A lower bound from overlapping impurity models for a ring of 8 sites in the attractive Hubbard model

The eight sites have one orbital each, and the eight bonds are 1–2–…–8 and 1–8. The Hamiltonian is H = −t Σ hᵢⱼ + U Σ nᵢ↑nᵢ↓, where hᵢⱼ = Σσ (c†ᵢσ cⱼσ + h.c.) hops along a bond. Here t = 1 and U = −2, so energies are in units of t.

We bound E₀, the lowest energy of this finite lattice model with six electrons, by writing H as small impurity models plus free electrons.

Bounds are rounded outwards (lower ones down, upper ones up, after a tiny safety margin that can shift even round values). Gaps and their percentages come from the printed numbers.

The one-electron levels are ±2, ±1.414 (twice) and 0 (twice), so six free electrons close a shell below a gap of 1.414. The best determinant found gives −11.906 and a Lanczos vector of spin 0 over 3136 determinants gives E₀ ≤ −12.409. The difference, 0.503, serves as the correlation energy.

Let P be the spin-summed density matrix of free electrons at a temperature τ. For τ = 0.7, the best of seven tried for single sites, the chemical potential is −0.69 and the occupations, each rounded from its full value, are 1.73, 1.48 (×2), 0.54 (×2), 0.09 (×2) and 0.04. In P, site i is tied to just one other orbital, its bath fᵢ ∝ Σ Pᵢⱼcⱼ over j ≠ i. Since −2n↑n↓ = −(n − 1)² − (n − 1), we take from H, for each site, the two-orbital piece −(nᵢ − 1)² − vΣσ(c†ᵢσfᵢσ + h.c.) + a(nᵢ − 1) + b(Σσ f†ᵢσfᵢσ − 1), with fᵢ normalized. What remains has no interaction, and the lowest energies of all the parts add up to a lower bound, although the fᵢ overlap. A piece's lowest energy is taken over all electron numbers. Below, fᵢ is row i of 100P, rounded and without its smallest entries, for the first of the equivalent sites; v, a and b are tuned; and the slack is the piece's mean in the symmetry-averaged trial state less its bound.

sites | fᵢ ∝ | v | a | b | energy ≥ | slack
1, 2, 3, 4, 5, 6, 7, 8 | 46c₂ + 46c₈ + 9c₃ + 9c₇ − 3c₄ − 3c₅ − 3c₆ | 0.65 | 0.52 | 0.39 | −1.9101 | 0.043

The 8 pieces add up to at least −15.2808. H's one-body matrix less theirs has eigenvalues e = −1.445, −0.982 (twice), −0.969 (twice), −0.790 (twice) and −0.353, and the remainder is Σ e(n − 1) over those orbitals, plus (U/2)(6 − 8) = 2. With 6 electrons Σ e(n − 1) is at least 0.462, so E₀ ≥ 2 + 0.462 − 15.2808 = −12.8188. The 8 pieces' slacks add up to 0.344, which is 84% of the 0.4098 between this and the upper bound. The pieces take so much hopping that the gap at the Fermi level shrinks from 1.414 to 0.013 in the remainder.

With P unrounded, τ sets how far the baths reach. A piece can also be a bond with its baths (orthogonalized to it and each other), any one-body terms and tuned shares of U. Each bound is found and verified in about 0.05 s for sites and 0.1 s for bonds, and gaps are shares of the correlation energy.

τ | neighbours' share of Σ Pᵢⱼ², i ≠ j | E₀ ≥ from 8 sites | gap | E₀ ≥ from 8 bonds | gap
0.1 | 78% | −12.957 | 109% | −12.747 | 67%
0.2 | 80% | −12.928 | 103% | −12.722 | 62%
0.3 | 84% | −12.870 | 92% | −12.668 | 51%
0.5 | 92% | −12.784 | 75% | −12.576 | 33%
0.7 | 96% | −12.762 | 70% | −12.577 | 33%
1 | 98% | −12.815 | 81% | −12.634 | 45%
2 | 99.6% | −12.915 | 101% | −12.734 | 65%

At τ = 0.5, the 8 connected triples with their baths (up to six orbitals, 4.2 s) give E₀ ≥ −12.444, a gap of 7.0%. Without baths, the bounds and gaps are −15.658 (646%) for sites, −14.439 (404%) for bonds, −13.000 (117%) for triples and −12.807 (79%) for connected sets of four. At best, −12.444 ≤ E₀ ≤ −12.409. At other U, the best of those temperatures give:

U | best determinant | E₀ ≤ | τ | E₀ ≥ from sites | gap | τ | E₀ ≥ from bonds | gap
−0.5 | −10.2193 | −10.2486 | 0.2 | −10.2833 | 118% | 0.2 | −10.2676 | 65%
−1 | −10.781 | −10.901 | 0.3 | −11.032 | 109% | 0.3 | −10.969 | 57%
−4 | −14.998 | −16.299 | 1 | −16.889 | 45% | 1 | −16.553 | 20%
−8 | −25.499 | −26.426 | 2 | −27.013 | 63% | 2 | −26.585 | 17%